Raising a 2-RDM bound without knowing the answer: 7 electrons in 8 orbitals of MnSH⁻

MnSH⁻. It lies in the xy plane. We keep 7 electrons in 8 localized ROHF/def2-SVP orbitals of the quartet, and freeze the other 36. Filled in the mean field: 1 = d(Mn), 2 = s(Mn). Half filled: 3 = d′(Mn), 4 = d′′(Mn), 5 = dx²−y²(Mn). Empty: 6 = d′′′(Mn), 7 = outer s(Mn), 8 = outer d(Mn). Outer orbitals lie beyond the valence shells.

H = Σ h_pq E_pq + ½ Σ (pq|rs)(E_pq E_rs − δ_qr E_ps), where E_pq = a_p†a_q + b_p†b_q, and a and b annihilate up and down electrons. Our bounds are for this finite model, defined by these rounded integrals, with h_pq = h_qp, (pq|rs) = (qp|rs) = (rs|pq) and all others zero. Repulsion integrals under 8 were replaced by their mean field. All energies are in millihartree.
h11 = −4095, h22 = −1830, h33 = −4122, h44 = −4118, h55 = −4033, h66 = −4061, h77 = −1429, h88 = −1998, h14 = −2, h15 = 6, h18 = 709, h24 = −45, h25 = −198, h27 = 614, h28 = 7, h36 = −2, h45 = 17, h47 = 1, h48 = 8, h57 = −89, h58 = 284, h78 = 4
(11|11) = 849, (11|22) = 305, (11|33) = 791, (11|44) = 781, (11|55) = 774, (11|66) = 806, (11|77) = 272, (11|88) = 564, (22|22) = 240, (22|33) = 305, (22|44) = 305, (22|55) = 304, (22|66) = 304, (22|77) = 203, (22|88) = 287, (33|33) = 867, (33|44) = 817, (33|55) = 786, (33|66) = 786, (33|77) = 273, (33|88) = 544, (44|44) = 867, (44|55) = 802, (44|66) = 774, (44|77) = 273, (44|88) = 534, (55|55) = 835, (55|66) = 771, (55|77) = 272, (55|88) = 534, (66|66) = 837, (66|77) = 271, (66|88) = 549, (77|77) = 182, (77|88) = 247, (88|88) = 463
(13|13) = 33, (14|14) = 36, (15|15) = 33, (16|16) = 18, (18|18) = 101, (25|25) = 10, (27|27) = 34, (28|28) = 23, (34|34) = 25, (35|35) = 32, (36|36) = 33, (38|38) = 11, (45|45) = 24, (46|46) = 36, (48|48) = 12, (56|56) = 32, (58|58) = 26, (78|78) = 15
(11|18) = −190, (11|24) = 10, (11|25) = 39, (11|27) = −112, (11|45) = −8, (11|57) = 18, (11|58) = −71, (22|18) = −10, (22|27) = −53, (22|57) = 8, (33|14) = 17, (33|18) = −175, (33|24) = 9, (33|25) = 39, (33|27) = −113, (33|48) = −11, (33|57) = 19, (33|58) = −74, (33|78) = −12, (44|15) = −8, (44|18) = −171, (44|24) = 9, (44|25) = 40, (44|27) = −113, (44|57) = 20, (44|58) = −72, (55|14) = −14, (55|18) = −170, (55|24) = 9, (55|25) = 40, (55|27) = −111, (55|28) = −12, (55|57) = 22, (55|58) = −79, (66|18) = −177, (66|24) = 10, (66|25) = 38, (66|27) = −111, (66|57) = 18, (66|58) = −72, (77|18) = −14, (77|27) = −40, (88|15) = 12, (88|18) = −76, (88|24) = 9, (88|25) = 19, (88|27) = −92, (88|57) = 15, (88|58) = −30
(13|34) = −9, (13|38) = −10, (13|56) = −13, (14|28) = 10, (14|48) = −11, (14|78) = −9, (15|36) = 13, (15|45) = 8, (15|58) = −10, (18|25) = −10, (18|27) = 11, (18|58) = 36, (25|58) = −11, (28|78) = −18, (34|56) = 10, (35|46) = −15

We want a good lower bound on the energy E of the lowest quartet, and will compare with a trial state only at the end. The variational 2-RDM (two-electron reduced density matrix) lower bound, or bootstrap, is a semidefinite program. Its unknowns are the one- and two-body moments (expectation values), and it minimizes ⟨H⟩ under conditions that the true state meets. The moments that it finds, the minimizer, need not be those of any state. They can be taken real, and averaged over spin rotations and the changes of orbitals' signs that leave H unchanged. For an open shell, averaging over rotations makes the program smaller but the bound weaker. We start with the sum rules ⟨N⟩ = 7, ⟨E_pq N⟩ = 7⟨E_pq⟩ and ⟨S²⟩ = 15/4, and with ⟨O†O⟩ ≥ 0 for every O that removes two electrons (the P condition), adds two (Q) or moves one (G). At each step we try further conditions, going on to larger ones, up to a limit, if none gains much. We shortlist them by their results, and from that list keep the cheapest that gains at least half as much as the best.

For orbital 1, say, n1 = E11, m1 = 2 − n1, q1 = n1 − 1, S1 is its spin, and z1, s1 and d1 project on zero, single and double occupation. Numbers are computed in floating point unless they are called proved. Proved bounds are rounded outwards. Unproved energies and gains can be off by 1 in their last digit, as we round them so that they add up. Working uses the printed numbers, an expectation value given without working uses the unrounded moments, and a 0 may be a small number rounded.

Step 1. P, Q and G give −13170.438. We show a few of the moments, rounded, in units of 10⁻⁴.
moment | meaning | minimizer
m2 | holes in s(Mn) | 2272
n7 | electrons in outer s(Mn) | 1176
q1 | excess electrons in d(Mn) | 1059
q1q6 | excess electrons in d(Mn) times excess electrons in d′′′(Mn) | −3267
m2n7 | holes in s(Mn) times electrons in outer s(Mn) | 1898
q4q5 | excess electrons in d′′(Mn) times excess electrons in dx²−y²(Mn) | −805
S4·S6 | spin correlation of d′′(Mn) and d′′′(Mn) | 2149
S3·S5 | spin correlation of d′(Mn) and dx²−y²(Mn) | 2112
S3·S6 | spin correlation of d′(Mn) and d′′′(Mn) | 1838
E72² | a pair from s(Mn) to outer s(Mn) | −2265
E61² | a pair from d(Mn) to d′′′(Mn) | −2195
E51E63 | electrons from d(Mn) to dx²−y²(Mn) and from d′(Mn) to d′′′(Mn) | −2002

Erdahl's T1 condition is ⟨O†O + OO†⟩ ≥ 0 for any sum O of products of three annihilators. The three-body terms cancel. T2 is like T1, but for products of a creator followed by two annihilators. The negative eigenvalues of the whole T1 matrix, over spin orbitals, add up to −27528 in those units, with most weight on products of the orbitals 237 (6%), 267 (6%), 247 (6%) and 146 (5%). Those of T2 add up to −92685, led by 2†23 (3%), 2†24 (3%), 2†26 (3%) and 4†16 (2%).

To find the numbered tests, we scan thousands of simple inequalities at the minimizer, and pick a few that it breaks, favouring short ones with a large estimated gain.

(1) An odd number of electrons in s(Mn), d′(Mn) and outer s(Mn) leaves a net spin. With Y = m2 + q3 − n7 and T = S2 + S3 + S7, Y + 2Tz is odd, so its square is at least 1, and averaging over rotations gives 3Y² + 4T² ≥ 3.
⟨Y²⟩ = ⟨1 + m2 + n7 + 2 z2 − s3 + 2 d7 + 2 m2q3 − 2 m2n7 − 2 q3n7⟩ = 10000 + 2272 + 1176 + 2(205) − 8841 + 2(172) + 2(−12) − 2(1898) − 2(1) = 1539
⟨T²⟩ = ⟨¾ s2 + ¾ s3 + ¾ s7 + 2 S2·S3 + 2 S2·S7 + 2 S3·S7⟩ = ¾(1862) + ¾(8841) + ¾(832) + 2(−1665) + 2(102) + 2(−865) ≈ 3795
⟨3Y² + 4T² − 3⟩ = 3(1539) + 4(3795) − 30000 = −10203, which is impossible.

(2) X = m2 − n7, or 2 less the electrons in s(Mn) and outer s(Mn), takes integer values, so X² ≥ X.
⟨X⟩ = ⟨m2 − n7⟩ = 2272 − 1176 = 1096
⟨X²⟩ = ⟨m2 + n7 + 2 z2 + 2 d7 − 2 m2n7⟩ = 2272 + 1176 + 2(205) + 2(172) − 2(1898) = 406
⟨½X(X − 1)⟩ = ½(406) − ½(1096) = −345, which is impossible.

(3) W = 2 S2·S3 + S2·S4 vanishes unless s(Mn) has an unpaired electron. If only orbital 3 has one too, W ≥ −3/2, and if only 4 has, W ≥ −¾. If both have, W is ¾ in the quartet and −¾ ± ½√3 in the doublets. So, rounding down, W ≥ −(13/8) s2.
⟨(13/8) s2 + 2 S2·S3 + S2·S4⟩ = (13/8)(1862) + 2(−1665) + (−1631) ≈ −1935, which is impossible.

Braces limit O to some orbitals. Three sets in braces give the orbitals for each of O's three factors. Doublet or quartet limits O to that spin. We can ask that a few orbitals have a positive reduced density matrix, with only the electron numbers and spins that the other orbitals can complete. Its higher moments are new unknowns, shared with any other condition on those orbitals.
A condition's cost is its number of Lagrange multipliers: one for an equation or inequality, and r(r + 1)/2 for each spin block with r rows, which makes 6304 for P, Q and G. Its least eigenvalue is that of its matrix at the current minimizer, in the moments' units, with a row for each distinct product of operators. Its gain is the rise in the bound when we add it and solve again. A density matrix has a row for each allowed state. Higher moments are chosen to make the least eigenvalue as large as possible, even where kept conditions share them.
To search for good orbitals for a type of condition, we estimate the gains of many choices, solve with up to three of the most promising, and list the best. Other candidates may just take the orbitals of a numbered test. In all we solve with 13 conditions, and list 9.
condition | cost | least eigenvalue | gain
(1) alone | 1 | – | 3.067
(3) alone | 1 | – | 2.228
(2) alone | 1 | – | 1.942
T2 on {3,4,6}†{2}{7} | 27 | −428 | 7.535
density matrix of {2,3,4} | 104 | −45 | 2.776
density matrix of {2,3,7} | 104 | −28 | 5.211
doublet T2 on {3,6}†{1,4}{4,5} | 105 | −1009 | 0.830
quartet T1 on {1,2,3,4,5,7} | 210 | −424 | 8.357
T1 on {7}{1,2,4}{2,3,5,6} | 342 | −430 | 10.976
We keep T2 on {3,4,6}†{2}{7}, and the bound rises to −13162.903.

Step 2. The unit is now 10⁻³. From here on we mostly pick moments that have changed a lot, or that a test below depends on.
moment | meaning | last minimizer | minimizer
m2 | holes in s(Mn) | 227 | 198
S2·S3 | spin correlation of s(Mn) and d′(Mn) | −167 | −77
S2·S7 | spin correlation of s(Mn) and outer s(Mn) | 10 | 2
S3·S7 | spin correlation of d′(Mn) and outer s(Mn) | −86 | −22
E81 | an electron from d(Mn) to outer d(Mn) | 15 | 18

The negative eigenvalues of T1 add up to −2802, led by 136 (6%), 146 (6%), 135 (5%) and 345 (4%). Those of T2 add up to −9677, led by 4†16 (3%), 3†16 (2%), 6†34 (2%) and 6†35 (2%).

(4) While s(Mn) holds one electron, the other orbitals have spin 1 or 2, to make 3/2 in all. Then S2·S = ½(S² + S2² − (S − S2)²) is 5/4 or −¾. So S2·S ≥ −¾ s2.
⟨S2·S⟩ = ⟨¾ s2 + S1·S2 + S2·S3 + S2·S4 + S2·S5 + S2·S6 + S2·S7 + S2·S8⟩ = ¾(156) + (−119) + (−77) + (−103) + (−114) + (−102) + 2 + 0 = −396
⟨¾ s2 + S2·S⟩ = ¾(156) + (−396) = −279, which is impossible.

(5) The spin of s(Mn) can't pair fully with d(Mn), d′′(Mn) and dx²−y²(Mn) at once. They have spin j ≤ 3/2, and its product with a spin ½ is at least −(j + 1)/2. So S2·(S1 + S4 + S5) ≥ −(5/4) s2.
⟨(5/4) s2 + S1·S2 + S2·S4 + S2·S5⟩ = (5/4)(156) + (−119) + (−103) + (−114) = −141, which is impossible.

We solve with 13 conditions, and list 8.
condition | cost | least eigenvalue | gain
(4) alone | 1 | – | 2.190
(5) alone | 1 | – | 1.544
(4) for every choice of orbitals | 8 | – | 5.227
density matrix of {1,4,5} | 104 | −12 | 3.933
T2 on {1,4,5} | 423 | −155 | 2.264
quartet T1 on {1,2,3,4,5,6,7} | 630 | −29 | 3.221
doublet T2 on {1,4,5}†{3,6}{1,4,5} | 666 | −146 | 2.503
T1 on {1,4,5}{3,5,6}{1,3,4,6} | 721 | −116 | 6.559
We keep (4) for every choice of orbitals, and the bound rises to −13157.676.

Step 3.
moment | meaning | last minimizer | minimizer
s1 | d(Mn) singly occupied | 532 | 384
S1·S2 | spin correlation of d(Mn) and s(Mn) | −119 | −4
S1·S3 | spin correlation of d(Mn) and d′(Mn) | 158 | 135
S2·S5 | spin correlation of s(Mn) and dx²−y²(Mn) | −114 | −4
E43E65 | electrons from d′(Mn) to d′′(Mn) and from dx²−y²(Mn) to d′′′(Mn) | −203 | −345

The negative eigenvalues of T1 add up to −3060, led by 136 (9%), 146 (7%), 135 (6%) and 345 (5%). Those of T2 add up to −10630, led by 4†16 (3%), 3†16 (3%), 5†16 (3%) and 6†35 (2%).

(6) The spin of d′(Mn) can couple to d(Mn) only while that holds one electron, and S1·S3 is −¾ in a singlet and ¼ in a triplet. So S1·S3 ≤ ¼ s1.
⟨¼ s1 − S1·S3⟩ = ¼(384) − 135 = −39, which is impossible.

We solve with 13 conditions, and list 8.
condition | cost | least eigenvalue | gain
(6) alone | 1 | – | 0.046
(6) for every choice of orbitals | 56 | – | 0.160
T2 on {1,4,5}†{6}{1,4,5} | 216 | −174 | 2.674
doublet T2 on {1,4,5}†{4,5}{1,4,5} | 300 | −220 | 3.910
quartet T1 on {1,2,3,4,5,7,8} | 630 | −5.7 | 0.110
T1 on {1,4,5}{3,5,6}{1,3,4,6} | 721 | −160 | 15.018
T1 on {3,5,6}{1,3,4,5}{1,4,5,6} | 796 | −160 | 20.249
density matrix of {1,4,5,6} | 878 | −4.9 | 13.198
The last addition has raised the gain of T1 on {1,4,5}{3,5,6}{1,3,4,6} from 6.559 to 15.018. We keep T1 on {1,4,5}{3,5,6}{1,3,4,6}, and the bound rises to −13142.658.

Step 4.
moment | meaning | last minimizer | minimizer
q1 | excess electrons in d(Mn) | 84 | 223
s1 | d(Mn) singly occupied | 384 | 518
S1·S5 | spin correlation of d(Mn) and dx²−y²(Mn) | −66 | 50
S4·S5 | spin correlation of d′′(Mn) and dx²−y²(Mn) | −53 | 43
E34E65 | electrons from d′′(Mn) to d′(Mn) and from dx²−y²(Mn) to d′′′(Mn) | 67 | −97

The negative eigenvalues of T1 add up to −909, led by 116 (8%), 257 (7%), 334 (7%) and 166 (7%). Those of T2 add up to −3149, led by 4†16 (4%), 3†16 (3%), 6†34 (3%) and 6†27 (2%).

(7) X = q1 + q6 + n8, the electrons in d(Mn), d′′′(Mn) and outer d(Mn) less 2, takes integer values, so X² ≥ X.
⟨X⟩ = ⟨q1 + q6 + n8⟩ = 223 + (−28) + 10 = 205
⟨X²⟩ = ⟨2 + n8 − s1 − s6 + 2 d8 + 2 q1q6 + 2 q1n8 + 2 q6n8⟩ = 2000 + 10 − 518 − 520 + 2(4) + 2(−415) + 2(−7) + 2(−2) = 132
⟨½X(X − 1)⟩ = ½(132) − ½(205) = −36.5, which is impossible.

We solve with 20 conditions, and list 12. From a long list like this one we also drop some at random, but never the best of all.
condition | cost | least eigenvalue | gain
(7) for every choice of orbitals | 56 | – | 0.141
density matrix of {1,6,8} | 104 | −1.2 | 0.325
quartet T1 on {1,2,4,5,6,7,8} | 630 | −9.7 | 0.165
T1 on {1,3,4,5,6} | 875 | −81 | 6.536
density matrix of {1,3,4,5} | 878 | −2.2 | 5.851
doublet T2 on {1,3,4}†{1,3,6}{4,5,6} | 1326 | −51 | 0.980
quartet T1 | 1596 | −9.8 | 0.169
T2 on {1,3,4,6} | 2380 | −88 | 1.406
T1 on {1,3,4,5,6,8} | 2695 | −81 | 6.940
T1 on {1,2,3,4,5,6} | 2695 | −83 | 6.926
quartet T2 on {1,2,5,8}†{1,2,4,5,7,8}{2,3,4,5,7,8} | 3570 | −7.8 | 1.228
T1 on {1,2,3,4,5,6,7} | 6958 | −84 | 7.728
We keep T1 on {1,3,4,5,6}, and the bound rises to −13136.122.

Step 5. The unit is now 10⁻⁴.
moment | meaning | last minimizer | minimizer
d8 | outer d(Mn) doubly occupied | 44 | 49
q6 | excess electrons in d′′′(Mn) | −283 | −922
q1q3 | excess electrons in d(Mn) times excess electrons in d′(Mn) | −1195 | −165
S7·S8 | spin correlation of outer s(Mn) and outer d(Mn) | 15 | 18
E43² | a pair from d′(Mn) to d′′(Mn) | 617 | −1018

The negative eigenvalues of T1 add up to −4956, led by 257 (11%), 247 (7%), 127 (7%) and 128 (6%). Those of T2 add up to −21242, led by 4†16 (4%), 6†27 (4%), 3†16 (3%) and 4†27 (2%).

(8) W = S5·S8 − S7·S8 vanishes unless outer d(Mn) has an unpaired electron. If only orbital 5 has one too, W ≥ −¾, and if only 7 has, W ≥ −¼. If both have, W is 0 in the quartet and ±½√3 in the doublets. So, rounding down, W ≥ −⅞ s8.
⟨⅞ s8 + S5·S8 − S7·S8⟩ = ⅞(16) + (−29) − 18 = −33, which is impossible.

(9) The spin of outer d(Mn) can't pair fully with d(Mn), d′(Mn), d′′(Mn) and dx²−y²(Mn) at once. They have spin j ≤ 2. So S8·(S1 + S3 + S4 + S5) ≥ −(3/2) s8.
⟨(3/2) s8 + S1·S8 + S3·S8 + S4·S8 + S5·S8⟩ = (3/2)(16) + (−15) + (−11) + (−9) + (−29) = −40, which is impossible.

T2′ extends T2 by letting each of its two squares add its own single annihilators, on any of the same orbitals, to O.
We solve with 10 conditions, and list 9.
condition | cost | least eigenvalue | gain
(8) alone | 1 | – | 0.189
(9) alone | 1 | – | 0.403
density matrix of {5,7,8} | 104 | −2.1 | 0.240
density matrix of {1,2,5,8} | 878 | −1.2 | 2.472
T1 on {1,2,3,4,5,6,7} | 6958 | −245 | 1.192
doublet T2 on {1,3,4,5,6,7}†{1,3,5,6}{1,4,5,6} | 9591 | −570 | 3.383
T1 on {1,2,4,7}{1,2,3,7,8}{1,2,3,4,5,6,8} | 9691 | −120 | 1.110
T2′ on {1,3,4,5,6} | 10455 | −572 | 5.804
all of T1 | 15792 | −256 | 2.153
The last addition has cut the gain of T1 on {1,2,3,4,5,6,7} from 7.728 to 1.192. We keep doublet T2 on {1,3,4,5,6,7}†{1,3,5,6}{1,4,5,6}, and the bound rises to −13132.739.

Step 6. The unit is now 10⁻³.
moment | meaning | last minimizer | minimizer
q4 | excess electrons in d′′(Mn) | 66 | 169
m2n7 | holes in s(Mn) times electrons in outer s(Mn) | 62 | 66
m2n8 | holes in s(Mn) times electrons in outer d(Mn) | 20 | 21
S1·S6 | spin correlation of d(Mn) and d′′′(Mn) | 50 | 88
E64² | a pair from d′′(Mn) to d′′′(Mn) | −5 | −51

The negative eigenvalues of T1 add up to −401, led by 257 (13%), 247 (12%), 127 (8%) and 128 (7%). Those of T2 add up to −1354, led by 6†27 (6%), 2†24 (4%), 4†27 (4%) and 3†27 (3%).

(10) An odd number of electrons in outer s(Mn) and outer d(Mn) leaves a net spin. With Y = 2 m2 − n7 − n8 − 1 and T = S7 − S8, Y + 2Tz is odd, so 3Y² + 4T² ≥ 3.
⟨Y²⟩ = ⟨1 + 3 n7 + 3 n8 + 8 z2 + 2 d7 + 2 d8 − 4 m2n7 − 4 m2n8 + 2 n7n8⟩ = 1000 + 3(34) + 3(12) + 8(12) + 2(8) + 2(5) − 4(66) − 4(21) + 2(9) = 930
⟨T²⟩ = ⟨¾ s7 + ¾ s8 − 2 S7·S8⟩ = ¾(19) + ¾(2) − 2(2) = 11.75
⟨3Y² + 4T² − 3⟩ = 3(930) + 4(11.75) − 3000 = −163, which is impossible.

We solve with 7 conditions, and list 6.
condition | cost | least eigenvalue | gain
(10) alone | 1 | – | 0.360
(10) for every choice of orbitals | 168 | – | 0.360
quartet T1 | 1596 | −9.1 | 0.106
T2 on {1,2,5,8}†{1,2,7,8}{1,4,5,8} | 7706 | −6.9 | 1.186
doublet T2 on {1,2,3,4,5,8}†{1,3,4,5}{1,2,3,4,5} | 10440 | −23 | 0.144
T2′ on {1,3,4,5,6} | 10455 | −37 | 2.447
We keep T2′ on {1,3,4,5,6}, and the bound rises to −13130.292.

We stop here, as the conditions' gains have become small next to their total so far.

How much is still missing? The bound has risen by 40.146, while the sum of T2's negative eigenvalues, in units of 10⁻³, has gone from −9268 to −1237. But that sum can't see what T2 itself misses, so a small one doesn't mean a small gap. To know, we need an upper bound.
A configuration lists the number of electrons in each orbital. The upper bound comes from a trial state, here the lowest quartet eigenvector, at −13106.309. Its main configurations, with their weights rounded down, are 12120100 39.2%, 12111100 29.8%, 22110100 18.9%, 22101100 3.6%, 02121100 3.6%, 12211000 2.7%. So the gap was 64.129 and is now 23.983, with 63% of it closed.

These six additions cost 21677. Leaving out each addition in turn would lose 0.002, 20.818, 0.000, 0.041, 0.026 and 2.447. So T1 on {1,4,5}{3,5,6}{1,3,4,6} could now be dropped. For comparison, P, Q and G would leave 32.285 with all of T1 at a cost of 15792, or 23.494 with all of T2′ at a cost of 164856.

For the member of the multiplet with Sz = S, which S₊ annihilates, instead of the average over rotations, P, Q and G alone would cost 18200 and leave an energy gap of 3.180.

For the conditions that we kept, the Lagrange multipliers write H as a constant plus terms with nonnegative expectation values (a sum-of-squares certificate, too long to print). Rounding them and the trial state, checking in exact arithmetic and rounding the result outwards proves −13130.292 ≤ E ≤ −13106.309.
Evaluating the certificate in the trial state shows where the remaining gap is, rounded so as to add up: 1.714 in P, 0.788 in Q, 5.454 in G, 0.002 in T2 on {3,4,6}†{2}{7}, 0.220 in (4) for every choice of orbitals, 0.421 in T1 on {1,3,4,5,6}, 0.546 in doublet T2 on {1,3,4,5,6,7}†{1,3,5,6}{1,4,5,6} and 14.838 in T2′ on {1,3,4,5,6}. The other condition has under 0.001.